Raising a lower bound one three-body moment at a time: 6 electrons in 5 orbitals of nitroxyl with its N–O bond stretched to 1.80 Å

Nitroxyl (HNO, SMILES N=O), with its N–O bond stretched from 1.20 to 1.80 Å. It lies in the xy plane. We keep 6 electrons in 5 atom-centred combinations of RHF/cc-pVDZ orbitals, and freeze the other 10. They are 1 = sp(N→O), 2 = p(O→N), 3 = p(O), 4 = pz(O), 5 = pz(N).

Let a_p and b_p remove an up and a down electron from orbital p, and E_pq = a_p†a_q + b_p†b_q. Then H = Σ h_pq E_pq + ½ Σ (pq|rs) (E_pq E_rs − δ_qr E_ps) is defined by these rounded integrals, with h_pq = h_qp and (pq|rs) = (qp|rs) = (rs|pq). Any others are set to zero. That can drop small repulsion integrals, apart from their mean field, which we add to h. With that and the rounding, this H is only a model of the active space. Energies are in millihartree.
h11 = −2693, h22 = −3522, h33 = −3396, h44 = −3384, h55 = −2238, h12 = −147, h13 = 3, h45 = −14
(11|11) = 829, (11|22) = 383, (11|33) = 336, (11|44) = 337, (11|55) = 670, (22|22) = 831, (22|33) = 727, (22|44) = 723, (22|55) = 303, (33|33) = 789, (33|44) = 706, (33|55) = 274, (44|44) = 779, (44|55) = 277, (55|55) = 728
(12|12) = 9, (15|15) = 63, (23|23) = 42, (24|24) = 42, (34|34) = 39, (45|45) = 2
(11|12) = 9, (11|45) = −5, (22|12) = −16, (22|45) = −7, (33|12) = −17, (33|23) = 2, (33|45) = −8, (44|12) = −16, (44|45) = −9, (55|12) = −3, (55|45) = −11
(12|45) = 3, (14|15) = 3, (15|24) = 6, (15|25) = 2

E₀ is the lowest energy of this finite-basis H for N↑ = 3 up and N↓ = 3 down electrons. Write u_p = a_p†a_p and d_p = b_p†b_p for the occupations. ⟨H⟩ is linear in the moments, the expectation values of normal-ordered products, which make up the reduced density matrices (RDMs). As H is real, we can take the state to be real, so that a product and its adjoint have the same moment. We also average every state over exchanging up and down, so that ⟨d1⟩ = ⟨u1⟩ and so on. Minimizing ⟨H⟩ over all values of the moments that meet a chosen set of necessary conditions is a semidefinite program, and gives a lower bound (the variational 2-RDM method, or bootstrap).

The N-representability conditions that we impose are:
- Sum rules: ⟨(N↑ − 3)X⟩ = ⟨(N↓ − 3)X⟩ = 0, where X is 1, a_p†a_q or b_p†b_q.
- Products of occupations have the moments of some probability distribution over determinants. Any other moment has the box bounds ±0.5.
- The square O†O has ⟨O†O⟩ ≥ 0 for every real combination O of the operators in a chosen basis, so that their moment matrix ⟨A†B⟩ is positive semidefinite. It has a block for each way of changing N↑ and N↓, up to exchanging them: a†a (with b†b and 1), a†b, aa, ba, a†a†, a†b†, a and a†. Complete blocks give the P (pair), Q (hole pair) and G (particle–hole) conditions.

This H is small enough to diagonalize, so we do that first. To make a trial state, we take the main kets of the exact lowest state, and optimize and round their amplitudes. This trial state, which we don't normalize, gives an upper bound. In its kets, pq creates the singlet pair a_p†b_q† + a_q†b_p†, and pp creates a_p†b_p†.
ψ = 20|12 33 45⟩ + 12|11 33 44⟩ + 12|22 33 45⟩ + 9|11 33 45⟩ + 8|12 33 44⟩ + 5|15 24 33⟩ + 4|22 33 55⟩ + 3|12 33 55⟩ + 3|22 33 44⟩
Its energy is U ≈ −11479.631. The orbitals hold 1.00, 1.00, 2.00, 1.12 and 0.88 electrons. By the gap we mean U minus the lower bound, and by a gain or loss a rise or fall of the lower bound.

Let T be a product that moves one or two electrons, and let Π project on a pattern of occupations of some spin orbitals that T leaves alone, its spectators. The Cauchy–Schwarz inequality gives |⟨ΠT⟩| ≤ √(⟨ΠT†T⟩⟨ΠTT†⟩), which is the condition from a 2×2 moment matrix. For T = a1†a2, say, T†T = u2(1 − u1) and TT† = u1(1 − u2). So the right side has the probabilities of the determinants that ΠT acts on and leads to, and our distribution gives both. With one spectator for a T that moves two electrons, or two for a T that moves one, the left sides for all the patterns share a single new three-body moment z: the average of T times the spectators' occupations. Each confines z to an interval, and if the intervals don't meet, the minimizer is ruled out.

We start with these operators in the basis:
Complete blocks: aa, ba
The bound is then −11931.

At each step we add one three-body moment with its inequalities. A candidate's conflict is the highest lower end of its intervals minus the lowest upper end, which is never positive in a true state. We work it out for every new moment whose patterns can all occur. Where it is positive, we shortlist the moments with the largest conflicts, the best by a cheap score that uses ψ, and a few at random. We try each candidate by solving again, and keep the best. Those that we show or work through are picked afterwards: the winner, and a random sample of the others. Choices are made before rounding, and ties or very near ties are broken arbitrarily. Gains, losses and computed bounds follow from the rounded gaps, so a very small gain or loss shows as zero. Moments, matrix entries, weights and other diagnostics are each rounded from unrounded values, so they can disagree in the last digits, or show as zero when small. Numbers are computed in floating point unless they are called proved. Proved bounds are rounded outwards, and the windows between them come from the printed numbers. By the minimizer we mean the optimal moments, taken near their analytic centre if they aren't unique.

Step 1. The gap is 451. We try 15 candidates, and show 7.
The off-diagonal moments that lower the minimizer's energy most, relative to ψ, are ⟨a1†a2⟩ = 0.49 (0.42 in ψ; coefficient −588 in ⟨H⟩, counting every term with this moment), ⟨a2†b3†b2a3⟩ = −0.47 (0.00 in ψ; coefficient 84 in ⟨H⟩), ⟨a2†b2†b4a4⟩ = −0.47 (0.00 in ψ; coefficient 84 in ⟨H⟩) and ⟨a2†b4†b2a4⟩ = −0.49 (−0.07 in ψ; coefficient 84 in ⟨H⟩).
The minimizer's likeliest determinants, leaving out mirror images, have these probabilities (and in ψ): u1u2u5d2d3d4 0.14 (0.0000), u1u2u4d1d3d4 0.13 (0.0000), u1u2u4d2d3d5 0.13 (0.0000), u1u3u4d2d4d5 0.057 (0.0000), u1u4u5d2d3d4 0.028 (0.0000), u1u3u5d2d3d4 0.014 (0.19), u2u3u5d2d4d5 0.0039 (0.0000).
(a) Take T = a1†a2 and z = ⟨u3d1T⟩. The minimizer has ⟨T⟩ = 0.49 (0.42 in ψ; coefficient −588 in ⟨H⟩), ⟨d1T⟩ = −0.22 (0.20 in ψ; coefficient 36 in ⟨H⟩) and ⟨u3T⟩ = 0.25 (0.42 in ψ; coefficient −68 in ⟨H⟩).
For u3 = 1 and d1 = 1, |z| ≤ √(0.31 × 0.130) = 0.20.
For u3 = 1 and d1 = 0, |⟨u3T⟩ − z| ≤ √(0.0039 × 0.071) = 0.02, so 0.23 ≤ z ≤ 0.27.
For u3 = 0 and d1 = 1, |⟨d1T⟩ − z| ≤ √(0.059 × 0) = 0.00, so −0.22 ≤ z ≤ −0.22.
For u3 = 0 and d1 = 0, |⟨T⟩ − ⟨d1T⟩ − ⟨u3T⟩ + z| ≤ √(0.0039 × 0.028) = 0.01, so −0.47 ≤ z ≤ −0.45.
The conflict is 0.68, and adding z gains 108.
(b) Take T = a1†a2 and z = ⟨d2d3T⟩. The minimizer has ⟨T⟩ = 0.49 (0.42 in ψ; coefficient −588 in ⟨H⟩), ⟨d2T⟩ = 0.50 (0.22 in ψ; coefficient −64 in ⟨H⟩) and ⟨d3T⟩ = 0.45 (0.420 in ψ; coefficient −68 in ⟨H⟩).
For d2 = 1 and d3 = 1, |z| ≤ √(0.0058 × 0.042) = 0.02.
For d2 = 1 and d3 = 0, |⟨d2T⟩ − z| ≤ √(0.27 × 0.187) = 0.22, so 0.28 ≤ z ≤ 0.72.
For d2 = 0 and d3 = 1, |⟨d3T⟩ − z| ≤ √(0.071 × 0) = 0.00, so 0.45 ≤ z ≤ 0.45.
For d2 = 0 and d3 = 0, |⟨T⟩ − ⟨d2T⟩ − ⟨d3T⟩ + z| ≤ √(0.028 × 0) = 0.00, so 0.46 ≤ z ≤ 0.46.
The conflict is 0.44, and adding z gains 103.
Other candidates:
T | spectators | conflict | gain
a1†a2 | u4, d1 | 0.68 | 107
a1†a2 | u5, d1 | 0.69 | 115
a1†a2 | d1, d5 | 0.69 | 127
a1†a2 | d3, d4 | 0.41 | 70
a1†a2 | d3, d5 | 0.40 | 68
We keep T = a1†a2 with spectators d1 and d5.

Step 2. The gap is 324. We try 18 candidates, and show 9.
Take T = a3†b4†b3a4 and z = ⟨u1T⟩. The minimizer has ⟨T⟩ = −0.50 (0.00 in ψ; coefficient 78 in ⟨H⟩).
For u1 = 1, |z| ≤ √(0 × 0) = 0.00.
For u1 = 0, |⟨T⟩ − z| ≤ √(0.068 × 0.068) = 0.07, so −0.57 ≤ z ≤ −0.43.
The conflict is 0.43, and adding z gains 34.
Other candidates:
T | spectators | conflict | gain
a1†a2 | u5, d2 | 0.21 | 26
a1†a3 | u4, d4 | 0.51 | 3
a2†a3 | d4, d5 | 0.46 | 2
a4†a5 | u2, d3 | 0.24 | 20
a1†b1†b3a3 | u4 | 0.21 | 1
a3†b3†b4a4 | u1 | 0.39 | 10
a3†b3†b5a5 | u2 | 0.16 | 1
a3†b4†b3a4 | u5 | 0.43 | 34
We keep T = a3†b4†b3a4 with spectator u1.

Step 3. The gap is 290.3. We try 19 candidates, and show 8.
Off the diagonal, the energy is lowered most by ⟨a2†b3†b2a3⟩ = −0.44 (0.00 in ψ; coefficient 84 in ⟨H⟩), ⟨a3†b3†b4a4⟩ = −0.37 (0.00 in ψ; coefficient 78 in ⟨H⟩), ⟨a2†b4†b2a4⟩ = −0.41 (−0.07 in ψ; coefficient 84 in ⟨H⟩) and ⟨a1†b1†b5a5⟩ = −0.19 (0.00 in ψ; coefficient 126 in ⟨H⟩).
(a) Take T = a1†a2 and z = ⟨u5d5T⟩. The minimizer has ⟨T⟩ = 0.444 (0.420 in ψ; coefficient −588 in ⟨H⟩), ⟨u5T⟩ = 0.141 (0.19 in ψ; coefficient −20 in ⟨H⟩) and ⟨d5T⟩ = 0.216 (0.18 in ψ; coefficient −12 in ⟨H⟩).
For u5 = 1 and d5 = 1, |z| ≤ √(0.15 × 0) = 0.000.
For u5 = 1 and d5 = 0, |⟨u5T⟩ − z| ≤ √(0.265 × 0.0477) = 0.112, so 0.029 ≤ z ≤ 0.253.
For u5 = 0 and d5 = 1, |⟨d5T⟩ − z| ≤ √(0.0562 × 0.257) = 0.120, so 0.096 ≤ z ≤ 0.336.
For u5 = 0 and d5 = 0, |⟨T⟩ − ⟨u5T⟩ − ⟨d5T⟩ + z| ≤ √(0 × 0.16) = 0.000, so −0.087 ≤ z ≤ −0.087.
The conflict is 0.183, and adding z gains 29.3.
(b) Take T = a1†b4†b3a4 and z = ⟨d2T⟩. The minimizer has ⟨T⟩ = 0.29 (0.00 in ψ; coefficient 0 in ⟨H⟩).
For d2 = 1, |z| ≤ √(0.077 × 0) = 0.00.
For d2 = 0, |⟨T⟩ − z| ≤ √(0.045 × 0) = 0.00, so 0.29 ≤ z ≤ 0.29.
The conflict is 0.29, and adding z gains 1.0.
Other candidates:
T | spectators | conflict | gain
a1†a2 | u4, d2 | 0.16 | 5.6
a1†a2 | u5, d1 | 0.16 | 27.3
a1†a2 | u5, d2 | 0.21 | 28.0
a1†a2 | u5, d4 | 0.18 | 17.9
a1†b3†b2a3 | d1 | 0.40 | 10.7
a2†b4†b2a4 | u5 | 0.41 | 25.6
We keep T = a1†a2 with spectators u5 and d5.

Step 4. The gap is 261.0. We try 19 candidates, and show 7.
The minimizer's likeliest determinants, leaving out mirror images, have these probabilities (and in ψ): u1u3u5d2d3d4 0.14 (0.19), u1u3u4d2d4d5 0.12 (0.0000), u1u3u4d2d3d5 0.10 (0.11), u1u3u4d1d3d4 0.068 (0.070), u2u3u5d2d4d5 0.046 (0.0000), u2u3u4d2d4d5 0.032 (0.0000), u1u2u4d1d3d4 0.016 (0.0000).
(a) Take T = a4†a5 and z = ⟨d3d4T⟩. The minimizer has ⟨T⟩ = 0.48 (0.28 in ψ; coefficient −56 in ⟨H⟩), ⟨d3T⟩ = 0.48 (0.28 in ψ; coefficient −32 in ⟨H⟩) and ⟨d4T⟩ = 0.37 (0.21 in ψ; coefficient −36 in ⟨H⟩).
For d3 = 1 and d4 = 1, |z| ≤ √(0.25 × 0.088) = 0.15.
For d3 = 1 and d4 = 0, |⟨d3T⟩ − z| ≤ √(0 × 0.25) = 0.00, so 0.48 ≤ z ≤ 0.48.
For d3 = 0 and d4 = 1, |⟨d4T⟩ − z| ≤ √(0.046 × 0.17) = 0.09, so 0.28 ≤ z ≤ 0.46.
For d3 = 0 and d4 = 0, |⟨T⟩ − ⟨d3T⟩ − ⟨d4T⟩ + z| ≤ √(0 × 0) = 0.00, so 0.37 ≤ z ≤ 0.37.
The conflict is 0.33, and adding z gains 24.4.
(b) Take T = a1†b5†b1a5 and z = ⟨u2T⟩. The minimizer has ⟨T⟩ = −0.23 (−0.07 in ψ; coefficient 126 in ⟨H⟩).
For u2 = 1, |z| ≤ √(0.22 × 0) = 0.00.
For u2 = 0, |⟨T⟩ − z| ≤ √(0 × 0.22) = 0.00, so −0.23 ≤ z ≤ −0.23.
The conflict is 0.23, and adding z gains 21.1.
Other candidates:
T | spectators | conflict | gain
a4†a5 | d3, d5 | 0.33 | 24.3
a2†b3†b2a3 | u1 | 0.41 | 22.7
a3†b3†b4a4 | u1 | 0.38 | 10.5
a3†b3†b4a4 | u2 | 0.38 | 10.5
a2†b4†b3a4 | u3 | 0.21 | 0.4
We keep T = a4†a5 with spectators d3 and d4.

Step 5. The gap is 236.6. We try 19 candidates, and show 8.
Off the diagonal, the energy is lowered most by ⟨a2†b3†b2a3⟩ = −0.49 (0.00 in ψ; coefficient 84 in ⟨H⟩), ⟨a3†b3†b4a4⟩ = −0.41 (0.00 in ψ; coefficient 78 in ⟨H⟩), ⟨a2†b2†b3a3⟩ = −0.27 (0.00 in ψ; coefficient 84 in ⟨H⟩) and ⟨a1†b5†b1a5⟩ = −0.22 (−0.07 in ψ; coefficient 126 in ⟨H⟩).
(a) Take T = a1†a2 and z = ⟨u5d2T⟩. The minimizer has ⟨T⟩ = 0.409 (0.420 in ψ; coefficient −588 in ⟨H⟩), ⟨u5T⟩ = 0.184 (0.1874 in ψ; coefficient −20 in ⟨H⟩) and ⟨d2T⟩ = 0.091 (0.22 in ψ; coefficient −64 in ⟨H⟩).
For u5 = 1 and d2 = 1, |z| ≤ √(0.1208 × 0.126) = 0.123.
For u5 = 1 and d2 = 0, |⟨u5T⟩ − z| ≤ √(0.210 × 0.0061) = 0.036, so 0.148 ≤ z ≤ 0.220.
For u5 = 0 and d2 = 1, |⟨d2T⟩ − z| ≤ √(0.0185 × 0.247) = 0.068, so 0.023 ≤ z ≤ 0.159.
For u5 = 0 and d2 = 0, |⟨T⟩ − ⟨u5T⟩ − ⟨d2T⟩ + z| ≤ √(0.143 × 0.1085) = 0.125, so −0.259 ≤ z ≤ −0.009.
The conflict is 0.157, and adding z gains 7.9.
(b) Take T = a1†b2†b3a3 and z = ⟨u2T⟩. The minimizer has ⟨T⟩ = 0.080 (0.00 in ψ; coefficient 0 in ⟨H⟩).
For u2 = 1, |z| ≤ √(0.32 × 0) = 0.000.
For u2 = 0, |⟨T⟩ − z| ≤ √(0 × 0) = 0.000, so 0.080 ≤ z ≤ 0.080.
The conflict is 0.080, and adding z gains 0.2.
Other candidates:
T | spectators | conflict | gain
a1†a2 | d2, d5 | 0.13 | 3.4
a1†b3†b2a3 | u5 | 0.45 | 12.6
a1†b3†b2a3 | d5 | 0.46 | 12.9
a2†b3†b2a3 | u1 | 0.46 | 30.3
a2†b3†b2a3 | u4 | 0.44 | 30.0
a3†b3†b4a4 | u2 | 0.41 | 11.0
We keep T = a2†b3†b2a3 with spectator u1.

Step 6. The gap is 206.3. We try 18 candidates, and show 9.
(a) Take T = a1†a3 and z = ⟨u4d3T⟩. The minimizer has ⟨T⟩ = −0.39 (0.00 in ψ; coefficient 12 in ⟨H⟩), ⟨u4T⟩ = −0.50 (0.00 in ψ; coefficient 0 in ⟨H⟩) and ⟨d3T⟩ = −0.39 (0.00 in ψ; coefficient 0 in ⟨H⟩).
For u4 = 1 and d3 = 1, |z| ≤ √(0.040 × 0.12) = 0.07.
For u4 = 1 and d3 = 0, |⟨u4T⟩ − z| ≤ √(0.12 × 0) = 0.00, so −0.50 ≤ z ≤ −0.50.
For u4 = 0 and d3 = 1, |⟨d3T⟩ − z| ≤ √(0.26 × 0) = 0.00, so −0.39 ≤ z ≤ −0.39.
For u4 = 0 and d3 = 0, |⟨T⟩ − ⟨u4T⟩ − ⟨d3T⟩ + z| ≤ √(0.029 × 0) = 0.00, so −0.50 ≤ z ≤ −0.50.
The conflict is 0.43, and adding z gains 5.1.
(b) Take T = a1†a3 and z = ⟨u4d5T⟩. The minimizer has ⟨T⟩ = −0.39 (0.00 in ψ; coefficient 12 in ⟨H⟩), ⟨u4T⟩ = −0.50 (0.00 in ψ; coefficient 0 in ⟨H⟩) and ⟨d5T⟩ = −0.25 (0.00 in ψ; coefficient 0 in ⟨H⟩).
For u4 = 1 and d5 = 1, |z| ≤ √(0.14 × 0) = 0.00.
For u4 = 1 and d5 = 0, |⟨u4T⟩ − z| ≤ √(0.015 × 0.12) = 0.04, so −0.54 ≤ z ≤ −0.46.
For u4 = 0 and d5 = 1, |⟨d5T⟩ − z| ≤ √(0.072 × 0) = 0.00, so −0.25 ≤ z ≤ −0.25.
For u4 = 0 and d5 = 0, |⟨T⟩ − ⟨u4T⟩ − ⟨d5T⟩ + z| ≤ √(0.21 × 0) = 0.00, so −0.36 ≤ z ≤ −0.36.
The conflict is 0.46, and adding z gains 3.9.
Other candidates:
T | spectators | conflict | gain
a2†a3 | u1, d3 | 0.43 | 4.3
a3†b3†b4a4 | u2 | 0.46 | 12.7
a3†b3†b4a4 | u5 | 0.46 | 12.7
a2†b4†b2a4 | u1 | 0.41 | 24.4
a2†b4†b2a4 | u5 | 0.41 | 24.8
a2†b4†b3a4 | u5 | 0.26 | 0.0
a1†b5†b1a5 | u4 | 0.22 | 11.2
We keep T = a2†b4†b2a4 with spectator u5.

Step 7. The gap is 181.5. We try 20 candidates, and show 8.
Off the diagonal, the energy is lowered most by ⟨a3†b3†b4a4⟩ = −0.44 (0.00 in ψ; coefficient 78 in ⟨H⟩), ⟨a2†b2†b3a3⟩ = −0.26 (0.00 in ψ; coefficient 84 in ⟨H⟩), ⟨a1†b5†b1a5⟩ = −0.21 (−0.07 in ψ; coefficient 126 in ⟨H⟩) and ⟨a1†b1†b5a5⟩ = −0.13 (0.00 in ψ; coefficient 126 in ⟨H⟩).
The minimizer's likeliest determinants, leaving out mirror images, have these probabilities (and in ψ): u1u3u4d2d3d5 0.15 (0.11), u1u3u5d2d3d4 0.13 (0.19), u1u3u4d1d3d4 0.13 (0.070), u2u3u5d2d3d5 0.073 (0.0077), u1u3u4d2d4d5 0.044 (0.0000), u1u3u4d2d3d4 0.016 (0.031), u2u3u5d2d4d5 0.013 (0.0000).
(a) Take T = a1†a2 and z = ⟨u4d3T⟩. The minimizer has ⟨T⟩ = 0.409 (0.420 in ψ; coefficient −588 in ⟨H⟩), ⟨u4T⟩ = 0.169 (0.23 in ψ; coefficient −64 in ⟨H⟩) and ⟨d3T⟩ = 0.472 (0.42 in ψ; coefficient −68 in ⟨H⟩).
For u4 = 1 and d3 = 1, |z| ≤ √(0.2198 × 0.315) = 0.263.
For u4 = 1 and d3 = 0, |⟨u4T⟩ − z| ≤ √(0 × 0.054) = 0.000, so 0.169 ≤ z ≤ 0.169.
For u4 = 0 and d3 = 1, |⟨d3T⟩ − z| ≤ √(0.238 × 0.1431) = 0.185, so 0.287 ≤ z ≤ 0.657.
For u4 = 0 and d3 = 0, |⟨T⟩ − ⟨u4T⟩ − ⟨d3T⟩ + z| ≤ √(0.015 × 0) = 0.000, so 0.232 ≤ z ≤ 0.232.
The conflict is 0.118, and adding z gains 1.7.
(b) Take T = a1†a2 and z = ⟨d2d5T⟩. The minimizer has ⟨T⟩ = 0.409 (0.420 in ψ; coefficient −588 in ⟨H⟩), ⟨d2T⟩ = 0.077 (0.22 in ψ; coefficient −64 in ⟨H⟩) and ⟨d5T⟩ = 0.184 (0.180 in ψ; coefficient −12 in ⟨H⟩).
For d2 = 1 and d5 = 1, |z| ≤ √(0.1120 × 0.198) = 0.149.
For d2 = 1 and d5 = 0, |⟨d2T⟩ − z| ≤ √(0.0122 × 0.163) = 0.045, so 0.032 ≤ z ≤ 0.122.
For d2 = 0 and d5 = 1, |⟨d5T⟩ − z| ≤ √(0.135 × 0.0094) = 0.036, so 0.148 ≤ z ≤ 0.220.
For d2 = 0 and d5 = 0, |⟨T⟩ − ⟨d2T⟩ − ⟨d5T⟩ + z| ≤ √(0.213 × 0.1416) = 0.174, so −0.322 ≤ z ≤ 0.026.
The conflict is 0.122, and adding z gains 4.1.
Other candidates:
T | spectators | conflict | gain
a1†a2 | u3, d2 | 0.17 | 3.5
a1†a2 | u4, d2 | 0.13 | 4.6
a1†a2 | u5, d2 | 0.14 | 6.3
a1†a2 | d2, d3 | 0.14 | 3.4
a3†b3†b4a4 | u1 | 0.44 | 13.1
a2†b4†b5a3 | u5 | 0.14 | 0.0
We keep T = a3†b3†b4a4 with spectator u1.

Step 8. The gap is 168.4. We try 21 candidates, and show 9.
Take T = a2†b2†b3a3 and z = ⟨u1T⟩. The minimizer has ⟨T⟩ = −0.36 (0.00 in ψ; coefficient 84 in ⟨H⟩).
For u1 = 1, |z| ≤ √(0.15 × 0) = 0.00.
For u1 = 0, |⟨T⟩ − z| ≤ √(0 × 0.0026) = 0.00, so −0.36 ≤ z ≤ −0.36.
The conflict is 0.36, and adding z gains 16.9.
Other candidates:
T | spectators | conflict | gain
a1†a3 | u4, d3 | 0.47 | 5.9
a2†a3 | u5, d1 | 0.50 | 2.3
a2†a3 | u5, d3 | 0.60 | 5.5
a2†a3 | d1, d2 | 0.56 | 2.5
a1†a4†a5a3 | d2 | 0.35 | 2.4
a2†b2†b3a3 | u4 | 0.35 | 15.6
a2†b2†b3a3 | u5 | 0.36 | 16.4
a2†b4†b2a5 | u4 | 0.14 | 1.7
We keep T = a2†b2†b3a3 with spectator u1.

Step 9. The gap is 151.5. We try 21 candidates, and show 7.
Off the diagonal, the energy is lowered most by ⟨a2†b2†b4a4⟩ = −0.23 (0.00 in ψ; coefficient 84 in ⟨H⟩), ⟨a1†b5†b1a5⟩ = −0.21 (−0.07 in ψ; coefficient 126 in ⟨H⟩), ⟨a1†b1†b5a5⟩ = −0.14 (0.00 in ψ; coefficient 126 in ⟨H⟩) and ⟨a1†b2†b4a5⟩ = −0.37 (0.00 in ψ; coefficient 24 in ⟨H⟩).
(a) Take T = a1†a3 and z = ⟨u4d5T⟩. The minimizer has ⟨T⟩ = −0.37 (0.00 in ψ; coefficient 12 in ⟨H⟩), ⟨u4T⟩ = −0.43 (0.00 in ψ; coefficient 0 in ⟨H⟩) and ⟨d5T⟩ = −0.11 (0.00 in ψ; coefficient 0 in ⟨H⟩).
For u4 = 1 and d5 = 1, |z| ≤ √(0.15 × 0.0076) = 0.03.
For u4 = 1 and d5 = 0, |⟨u4T⟩ − z| ≤ √(0.013 × 0.018) = 0.02, so −0.45 ≤ z ≤ −0.41.
For u4 = 0 and d5 = 1, |⟨d5T⟩ − z| ≤ √(0.082 × 0) = 0.00, so −0.11 ≤ z ≤ −0.11.
For u4 = 0 and d5 = 0, |⟨T⟩ − ⟨u4T⟩ − ⟨d5T⟩ + z| ≤ √(0.12 × 0) = 0.00, so −0.17 ≤ z ≤ −0.17.
The conflict is 0.38, and adding z gains 3.8.
(b) Take T = a2†b2†b4a4 and z = ⟨u1T⟩. The minimizer has ⟨T⟩ = −0.23 (0.00 in ψ; coefficient 84 in ⟨H⟩).
For u1 = 1, |z| ≤ √(0.11 × 0) = 0.00.
For u1 = 0, |⟨T⟩ − z| ≤ √(0.000052 × 0.055) = 0.00, so −0.23 ≤ z ≤ −0.23.
The conflict is 0.23, and adding z gains 13.4.
Other candidates:
T | spectators | conflict | gain
a1†a3 | u4, d4 | 0.39 | 3.9
a2†a5†a4a3 | d5 | 0.40 | 2.7
a2†b2†b4a4 | u5 | 0.22 | 11.6
a1†b4†b2a5 | d1 | 0.31 | 6.7
a1†b4†b2a5 | d5 | 0.31 | 6.6
We keep T = a2†b2†b4a4 with spectator u1.

Step 10. The gap is 138.1. We try 18 candidates, and show 9.
The minimizer's likeliest determinants, leaving out mirror images, have these probabilities (and in ψ): u1u3u4d2d3d5 0.20 (0.11), u1u3u5d2d3d4 0.14 (0.19), u1u3u4d1d3d4 0.13 (0.070), u2u3u5d2d3d5 0.087 (0.0077), u1u3u4d2d3d4 0.012 (0.031), u2u3u4d2d3d5 0.011 (0.070), u1u3u4d1d3d5 0.011 (0.039).
(a) Take T = a1†a3 and z = ⟨u5d3T⟩. The minimizer has ⟨T⟩ = −0.39 (0.00 in ψ; coefficient 12 in ⟨H⟩), ⟨u5T⟩ = −0.25 (0.00 in ψ; coefficient 0 in ⟨H⟩) and ⟨d3T⟩ = −0.50 (0.00 in ψ; coefficient 0 in ⟨H⟩).
For u5 = 1 and d3 = 1, |z| ≤ √(0.30 × 0.0012) = 0.02.
For u5 = 1 and d3 = 0, |⟨u5T⟩ − z| ≤ √(0.0024 × 0) = 0.00, so −0.25 ≤ z ≤ −0.25.
For u5 = 0 and d3 = 1, |⟨d3T⟩ − z| ≤ √(0.16 × 0.00011) = 0.00, so −0.50 ≤ z ≤ −0.50.
For u5 = 0 and d3 = 0, |⟨T⟩ − ⟨u5T⟩ − ⟨d3T⟩ + z| ≤ √(0 × 0.0048) = 0.00, so −0.36 ≤ z ≤ −0.36.
The conflict is 0.48, and adding z gains 5.9.
(b) Take T = a1†b2†b5a5 and z = ⟨u2T⟩. The minimizer has ⟨T⟩ = −0.166 (0.00 in ψ; coefficient 8 in ⟨H⟩).
For u2 = 1, |z| ≤ √(0.0011 × 0.0080) = 0.003.
For u2 = 0, |⟨T⟩ − z| ≤ √(0 × 0.017) = 0.000, so −0.166 ≤ z ≤ −0.166.
The conflict is 0.163, and adding z gains 14.0.
Other candidates:
T | spectators | conflict | gain
a1†a2 | u4, d2 | 0.11 | 3.9
a1†a2 | u5, d2 | 0.11 | 4.2
a1†a2 | d2, d3 | 0.16 | 2.4
a1†a3 | u2, d3 | 0.49 | 6.2
a2†a3 | u5, d3 | 0.62 | 5.5
a2†a3 | d1, d3 | 0.58 | 3.2
a2†b4†b2a5 | u4 | 0.13 | 1.7
We keep T = a1†b2†b5a5 with spectator u2.

Step 11. The gap is 124.1. We try 18 candidates, and show 9.
Off the diagonal, the energy is lowered most by ⟨a1†b5†b1a5⟩ = −0.21 (−0.07 in ψ; coefficient 126 in ⟨H⟩), ⟨a1†b1†b5a5⟩ = −0.07 (0.00 in ψ; coefficient 126 in ⟨H⟩), ⟨a4†a5⟩ = 0.42 (0.28 in ψ; coefficient −56 in ⟨H⟩) and ⟨a1†b2†b4a5⟩ = −0.31 (0.00 in ψ; coefficient 24 in ⟨H⟩).
(a) Take T = a1†a3 and z = ⟨u4d3T⟩. The minimizer has ⟨T⟩ = −0.39 (0.00 in ψ; coefficient 12 in ⟨H⟩), ⟨u4T⟩ = −0.44 (0.00 in ψ; coefficient 0 in ⟨H⟩) and ⟨d3T⟩ = −0.50 (0.00 in ψ; coefficient 0 in ⟨H⟩).
For u4 = 1 and d3 = 1, |z| ≤ √(0.16 × 0.0017) = 0.02.
For u4 = 1 and d3 = 0, |⟨u4T⟩ − z| ≤ √(0 × 0.0067) = 0.00, so −0.44 ≤ z ≤ −0.44.
For u4 = 0 and d3 = 1, |⟨d3T⟩ − z| ≤ √(0.30 × 0) = 0.00, so −0.50 ≤ z ≤ −0.50.
For u4 = 0 and d3 = 0, |⟨T⟩ − ⟨u4T⟩ − ⟨d3T⟩ + z| ≤ √(0.0034 × 0) = 0.00, so −0.55 ≤ z ≤ −0.55.
The conflict is 0.53, and adding z gains 6.3.
(b) Take T = a1†a3 and z = ⟨d2d3T⟩. The minimizer has ⟨T⟩ = −0.39 (0.00 in ψ; coefficient 12 in ⟨H⟩), ⟨d2T⟩ = −0.08 (0.00 in ψ; coefficient 0 in ⟨H⟩) and ⟨d3T⟩ = −0.50 (0.00 in ψ; coefficient 0 in ⟨H⟩).
For d2 = 1 and d3 = 1, |z| ≤ √(0.11 × 0.00079) = 0.01.
For d2 = 1 and d3 = 0, |⟨d2T⟩ − z| ≤ √(0.0026 × 0.0067) = 0.00, so −0.08 ≤ z ≤ −0.08.
For d2 = 0 and d3 = 1, |⟨d3T⟩ − z| ≤ √(0.35 × 0.00093) = 0.02, so −0.52 ≤ z ≤ −0.48.
For d2 = 0 and d3 = 0, |⟨T⟩ − ⟨d2T⟩ − ⟨d3T⟩ + z| ≤ √(0.00076 × 0) = 0.00, so −0.19 ≤ z ≤ −0.19.
The conflict is 0.47, and adding z gains 5.5.
Other candidates:
T | spectators | conflict | gain
a1†a2 | u3, d2 | 0.12 | 1.2
a1†a3 | u2, d3 | 0.48 | 5.5
a1†a3 | d1, d3 | 0.47 | 5.6
a1†a3 | d3, d4 | 0.47 | 5.9
a2†a3 | u1, d3 | 0.58 | 5.3
a2†a3 | d2, d3 | 0.48 | 3.0
a4†a5 | d2, d3 | 0.0039 | 0.0
We keep T = a1†a3 with spectators u4 and d3.

Step 12. The gap is 117.8. We try 21 candidates, and show 11.
(a) Take T = a2†a3 and z = ⟨d1d3T⟩. The minimizer has ⟨T⟩ = −0.02 (0.000 in ψ; coefficient 0 in ⟨H⟩), ⟨d1T⟩ = 0.08 (0.00 in ψ; coefficient 0 in ⟨H⟩) and ⟨d3T⟩ = −0.33 (0.00 in ψ; coefficient 8 in ⟨H⟩).
For d1 = 1 and d3 = 1, |z| ≤ √(0.13 × 0.029) = 0.06.
For d1 = 1 and d3 = 0, |⟨d1T⟩ − z| ≤ √(0.024 × 0.0045) = 0.01, so 0.07 ≤ z ≤ 0.09.
For d1 = 0 and d3 = 1, |⟨d3T⟩ − z| ≤ √(0.34 × 0.010) = 0.06, so −0.39 ≤ z ≤ −0.27.
For d1 = 0 and d3 = 0, |⟨T⟩ − ⟨d1T⟩ − ⟨d3T⟩ + z| ≤ √(0.0045 × 0.0046) = 0.00, so −0.23 ≤ z ≤ −0.23.
The conflict is 0.34, and adding z gains 0.7.
(b) Take T = a1†b5†b1a5 and z = ⟨u2T⟩. The minimizer has ⟨T⟩ = −0.211 (−0.07 in ψ; coefficient 126 in ⟨H⟩).
For u2 = 1, |z| ≤ √(0.20 × 0.00178) = 0.019.
For u2 = 0, |⟨T⟩ − z| ≤ √(0.0020 × 0.20) = 0.020, so −0.231 ≤ z ≤ −0.191.
The conflict is 0.172, and adding z gains 14.0.
Other candidates:
T | spectators | conflict | gain
a1†a2 | u3, d1 | 0.078 | 0.7
a1†a2 | u3, d3 | 0.081 | 0.7
a1†a2 | u5, d2 | 0.094 | 3.6
a2†a3 | d3, d4 | 0.34 | 0.6
a2†a3 | d3, d5 | 0.31 | 0.6
a1†b2†b4a5 | u2 | 0.27 | 5.5
a2†b3†b4a5 | d2 | 0.0018 | 0.0
a2†b3†b5a4 | d4 | 0.080 | 0.0
a1†b5†b1a5 | u4 | 0.16 | 7.5
We keep T = a1†b5†b1a5 with spectator u2.

With 12 three-body moments, the bound is −11583.4 and the gap is 103.8. We stop here to keep the program small. This is what each of the earlier moments is now worth:
T | spectators | gain when added | loss if removed now
a1†a2 | d1, d5 | 127 | 86.0
a3†b4†b3a4 | u1 | 34 | 38.3
a1†a2 | u5, d5 | 29.3 | 44.3
a4†a5 | d3, d4 | 24.4 | 24.9
a2†b3†b2a3 | u1 | 30.3 | 37.5
a2†b4†b2a4 | u5 | 24.8 | 25.3
a3†b3†b4a4 | u1 | 13.1 | 36.0
a2†b2†b3a3 | u1 | 16.9 | 29.1
a2†b2†b4a4 | u1 | 13.4 | 18.0
a1†b2†b5a5 | u2 | 14.0 | 13.5
a1†a3 | u4, d3 | 6.3 | 5.7
For comparison, complete P, Q and G conditions with our distribution over determinants but none of these inequalities would leave a gap of 12.96. Adding the T1 and T2 conditions as well, ⟨O†O + OO†⟩ ≥ 0 for every cubic O, would leave 4.38.

The sum-of-squares certificate for the conditions that we chose, rounded to rational numbers and verified in exact arithmetic, proves E₀ ≥ −11583.5.

With the trial state, we have proved −11583.5 ≤ E₀ ≤ −11479.6, a window of 103.9. Our earlier diagonalization gave E₀ ≈ −11482.2, so the lower bound is off by 101.3 and the upper by 2.6.